Five neutrons in the 0i13/2 shell with J = 0 and J = 2 pairing: bounds on the ground state

Five neutrons occupy one j = 13/2 orbit, a finite basis of 14 states, as in the simplest model of ¹⁸⁷Pb on a ¹⁸²Pb core. In MeV,
H = −n₀ − n₂,
where n_J counts the pairs of angular momentum J = 0, 2, …, 12. Bound E, the lowest of the 102 levels with any total spin I.

Bounds are rounded outwards (lower ones down, upper ones up), and the certificate's collected terms down. Gaps and percentages come from the printed numbers.

⟨H⟩ depends only on the mean n_J ≥ 0, so minimizing it under any conditions that every state obeys bounds E from below. There are 5·4/2 = 10 pairs, so E ≥ 10·(−1) = −10. That minimum has n₀ = 10.

The square of the rank-k multipole operator (k = 1, …, 13) can't be negative. Recoupled into pairs, it is G_k = 5 + 2 Σ R_k(J) n_J ≥ 0, with R_k(J) = −14{13/2 13/2 J; 13/2 13/2 k} (a 6j symbol). With v particles unpaired (the seniority), the quasi-spin Casimir gives n₀ = (5 − v)(11 − v)/28. The levels divide into 1 with v = 1, 20 with v = 3 and 81 with v = 5, so n₀ ≤ 10/7.

Of these 14 inequalities the minimum violates eight. Each step imposes the violated one that raises the bound most. Only the closest runners-up are named, and bounds come from the unrounded minima.
1. G₁₃ ≈ 5 − 2 n₀ − 1.3 n₂ − 0.4673 n₄ − 0.0885 n₆ − 0.008 n₈ − 0.0003 n₁₀ − 3×10⁻⁶ n₁₂ is −15 there. Imposing G₁₃ ≥ 0 gives E ≥ −3.85, at n₂ ≈ 3.85 and n₁₂ ≈ 6.15. In its place, G₁ (which was −15) would give −5.53, G₃ (which was −15) would give −6.24 and G₅ (which was −15) would give no gain.
2. G₃ = 5 − (48620 n₀ + 31603 n₂ + 2105 n₄ − 19994 n₆ − 16654 n₈ + 10725 n₁₀ + 17303 n₁₂)/24310 is −4.38 there. Imposing G₃ ≥ 0 gives E ≥ −3.84, at n₂ ≈ 3.83, n₈ ≈ 2.40 and n₁₀ ≈ 3.77. In its place, G₅ (which was −1.6) would give −3.85.
3. G₁₀ = 5 + (50388 n₀ − 24225 n₂ + 14877 n₄ − 2910 n₆ − 17610 n₈ − 3607 n₁₀ − 117 n₁₂)/25194 is −0.900 there. Imposing G₁₀ ≥ 0 gives E ≥ −3.76, at n₂ ≈ 3.76, n₆ ≈ 1.24, n₈ ≈ 0.953 and n₁₀ ≈ 4.05. In its place, G₁ (which was −2.5) would give −3.79.
4. G₁ = 5 − (390 n₀ + 366 n₂ + 310 n₄ + 222 n₆ + 102 n₈ − 50 n₁₀ − 234 n₁₂)/195 is −2.9 there. Imposing G₁ ≥ 0 gives E ≥ −3.70, at n₀ ≈ 0.208, n₂ ≈ 3.49, n₆ ≈ 0.271, n₈ ≈ 2.88 and n₁₂ ≈ 3.15. In its place, G₈ (which was −0.90) would give −3.76.
5. G₅ = 5 − (184756 n₀ + 39083 n₂ − 81415 n₄ − 2886 n₆ + 64614 n₈ − 60159 n₁₀ + 73931 n₁₂)/92378 is −1.42 there. Imposing G₅ ≥ 0 gives E ≥ −3.61, at n₂ ≈ 3.60, n₆ ≈ 0.918, n₈ ≈ 1.93, n₁₀ ≈ 0.473 and n₁₂ ≈ 3.08.
Now all 14 hold, and G₁₃ is no longer tight. For a certificate, subtract the conditions with rounded multipliers, collect terms, and give all 10 pairs the lowest coefficient:
H ≥ H − 0.336 G₃ − 0.0547 G₁₀ − 0.257 G₁ − 0.11 G₅
≥ −3.7885 + 0.2966 n₀ + 0.0183 n₂ + 0.3084 n₄ + 0.0191 n₆ + 0.0194 n₈ + 0.0185 n₁₀ + 0.0190 n₁₂
≥ −3.7885 + 10·0.0183 ≥ −3.61.
Leaving out one group at a time, the linear program falls to −9.76 without the odd-rank G_k and to −3.64 without the even-rank G_k, and can spare seniority.

Trial states in this sector bound E from above. The one of seniority 1, with n_J ≈ 1.43, 0.48, 0.86, 1.24, 1.62, 2.00, 2.38, gives E ≤ −1.90. The best vector in 102 determinants (20 ms), with n_J ≈ 0.02, 2.37, 0.88, 1.65, 0.97, 1.23, 2.88, gives E ≤ −2.38. The best vector's excess of 1.23 MeV over −3.61 comes from the certificate's terms (multiplier times value in the unrounded state), led by 0.336·1.25 for G₃ (34%), 0.11·2.61 for G₅ (23%), 0.2901·0.881 for n₄ (21%), 0.257·0.508 for G₁ (11%) and 0.0547·2.22 for G₁₀ (10%).

For O of the form a†a†a† (T1) or a†a†a (T2), the three-body terms of O†O + OO† ≥ 0 cancel, which leaves 34 matrix conditions on the n_J, of size ≤ 7. Step 5 violates 15, above all T2 at rank 7/2. That one implies −59 n₀ − 64 n₂ + 181 n₄ + 64 n₆ − 36 n₈ + 85 n₁₀ − 38 n₁₂ ≥ 0, where step 5 has −318, and this cut alone gives −3.22. With all 34, a minimum (uncertified) has n_J ≈ 0.51, 2.17, 0.29, 1.43, 1.51, 2.05, 2.04.
conditions | E ≥ | gap | time
sum rules | −10.00 | 443% | <1 ms
linear program | −3.61 | 72% | 2 ms
+ T1 | −3.58 | 70% | 30 ms
+ T2 | −2.69 | 18% | 70 ms
Gaps to the upper bound are shares of the 1.72 MeV of binding below −0.66, the mean energy of all states. So −2.69 ≤ E ≤ −2.38 MeV, with the lower bound from the T2 row, whose own certificate isn't printed.

Adding ⟨H⟩ ≤ −2.38 and extremizing each n_J encloses its mean in the true lowest state.
J | linear program | + T1, T2
0 | 0.00 to 1.43 | 0.00 to 1.43
2 | 0.95 to 3.61 | 0.95 to 2.69
4 | 0.00 to 2.65 | 0.00 to 1.50
6 | 0.00 to 4.14 | 0.00 to 3.54
8 | 0.00 to 4.82 | 0.02 to 3.50
10 | 0.00 to 6.17 | 0.43 to 4.83
12 | 0.00 to 5.24 | 0.00 to 3.44
An average state has n₂ = 50/91, so the lowest one has at least 1.7 times as many J = 2 pairs.